Moment hierarchy for the transverse-field Ising ferromagnet on a modulated body-centred cubic lattice, J = (−0.3, −1), h = 3

Spins 1/2 with Pauli matrices X, Y, Z sit on an infinite body-centred cubic lattice with a periodic pattern of couplings. Its 3D cell has two sites (A1, A2), and A2(1,1,0) is A2 shifted by (1,1,0) cells. Each cell's eight bonds form two symmetry classes:
class 1, J₁ = −0.3: A1–A2, A1–A2(1,1,0), A1–A2(1,0,−1), A1–A2(0,1,−1) (making separate nets)
class 2, J₂ = −1: A1–A2(1,0,0), A1–A2(0,1,0), A1–A2(0,0,−1), A1–A2(1,1,−1) (making separate nets)
H = Σ J ZᵢZⱼ − h Σ Xᵢ counts each bond once, with h = 3. Bound the ground-state energy per site, e.

Bounds and proved ranges are rounded outwards (lower ends down, upper ends up), and a tiny safety margin can shift even round values. Gaps and percentages come from the printed numbers.

Let z₁, z₂ be the means of ⟨ZZ⟩ over each class and x that of ⟨X⟩ over the sites. Then e = −0.6 z₁ − 2z₂ − 3x. A site's X term anticommutes with its half of its bonds, of norm 2.6. Their squares add, so e ≥ −√(3² + 2.6²) ≥ −3.9699.

Any state bounds e from above. These repeat a unit along the given cell vectors, perhaps with commuting or disjoint gates on top, so that interval arithmetic can evaluate them on the infinite lattice.
optimized unit | repeated by | e ≤
two unentangled spins | (1,0,0) (0,1,0) (0,0,1) | −3.4653
two spins with 8 commuting gates exp(−iθSᶻSᶻ), one a bond, in local axes | (1,0,0) (0,1,0) (0,0,1) | −3.4795
one 16-site cluster | (1,2,0) (1,0,2) (1,−1,−1) | −3.4734
one 16-site cluster joined by four 4-site gates | (1,2,0) (1,0,2) (1,−1,−1) | −3.4779

The matrix ⟨P†Q⟩ over any list of operators is positive semidefinite in every state. A ground state averaged over symmetries keeps its energy, so entries can be equated under translations and 48 point operations, and many vanish or coincide by spin symmetries and time reversal. Optimizing over the remaining entries, or moments, is a semidefinite program, whose dual certificate is verified in interval arithmetic. The list is centred on A1, with 1 included, and reach is the sum of an operator's sites' distances from the centre, in bonds. For example, with A1, A2, A2(1,0,0), A2(1,1,0) as sites 0 to 3, the matrix's real part includes
P \ Q | Z₀ | Z₁ | Z₂ | Z₃ | iY₀
Z₀ | 1 | z₁ | z₂ | z₁ | x
Z₁ | z₁ | 1 | ⟨Z₁Z₂⟩ | ⟨Z₁Z₃⟩ | 0
Z₂ | z₂ | ⟨Z₁Z₂⟩ | 1 | ⟨Z₁Z₂⟩ | 0
Z₃ | z₁ | ⟨Z₁Z₃⟩ | ⟨Z₁Z₂⟩ | 1 | 0
iY₀ | x | 0 | 0 | 0 | 1

rung | operators added (how many) | moments | e ≥ | relative gap to −3.4795 | uncertified z₁, z₂, x | seconds
1 | X, Y, Z to reach 1 (27); H's own bond strings to reach 1 (8) | 22 | −3.5774 | 2.8% | 0.60, 0.64, 0.64 | <0.1
2 | X, Y, Z to reach 3 (273); H's own bond strings to reach 3 (64) | 231 | −3.5114 | 0.92% | 0.63, 0.66, 0.61 | 0.9
3 | other Pauli strings on bonds to reach 1 (64) | 489 | −3.4902 | 0.31% | 0.63, 0.65, 0.60 | 1
4 | other Pauli strings on bonds to reach 3 (512) | 1392 | −3.4847 | 0.15% | 0.63, 0.65, 0.60 | 13

Starting from rung 3's −3.4902, each group of operators is either dropped or extended by one shell, and the extensions' gains were used to choose rung 4:
operators | e ≥ if dropped | next reach (how many) | moments | e ≥ if extended
X, Y, Z | −3.5402 | 4 (567) | 816 | −3.4884
H's own bond strings | −3.4902 | 5 (216) | 749 | −3.4901
other Pauli strings on bonds | −3.5114 | 3 (512) | 1392 | −3.4847
products of spins two steps apart | absent | 2 (486) | 2341 | −3.4848
Dropping X, Y, Z costs most, 0.05 or 467% of that rung's gap.

Rung 4 raises the −3.9699 found by hand to −3.4847, with a separate certificate that isn't printed. So −3.4847 ≤ e ≤ −3.4795, which is 0.0142 to 0.0194 below the unentangled state's −3.4653. Quantum Monte Carlo on 1024 sites at temperature 1/10 gives an uncertified −3.4802 ± 0.0009. Minimizing and maximizing a mean under rung 3 and e ≤ −3.4795 bounds it too.
symmetry-averaged mean | rung 4, uncertified | best trial state | proved range
z₁ | 0.635 | 0.642 | 0.543 to 0.713
z₂ | 0.648 | 0.653 | 0.566 to 0.721
x | 0.602 | 0.596 | 0.537 to 0.673
ZZ on A1–A1(1,0,0) (2 steps) | 0.631 | not run | 0.537 to 0.711
ZZ on A1–A1(1,1,0) (2 steps) | 0.631 | not run | 0.537 to 0.709
ZZ on A1–A2(−1,0,0) (3 steps) | 0.630 | not run | 0.531 to 0.709
ZZ on A1–A2(2,0,0) (3 steps) | 0.630 | not run | not run
ZZ on A1–A1(2,0,0) (4 steps) | 0.631 | not run | not run

At other values of h, rung 3 and a state with commuting gates, its repeating unit and angles chosen afresh for each row, give these bounds, beside the rung's uncertified means:
h | e ≥ | e ≤ | relative gap | z₁ | z₂ | x | ZZ on A1–A1(1,0,0)
0 | −2.6001 | −2.5999 | 0.0077% | 1.00 | 1.00 | 0.00 | 1.00
1 | −2.6968 | −2.6963 | 0.019% | 0.96 | 0.96 | 0.19 | 0.96
2 | −2.9910 | −2.9874 | 0.12% | 0.84 | 0.85 | 0.40 | 0.84
4 | −4.2032 | −4.1838 | 0.46% | 0.32 | 0.36 | 0.82 | 0.31
5 | −5.1176 | −5.1061 | 0.23% | 0.06 | 0.12 | 0.97 | 0.04
7 | −7.0800 | −7.0767 | 0.047% | 0.03 | 0.07 | 0.99 | 0.01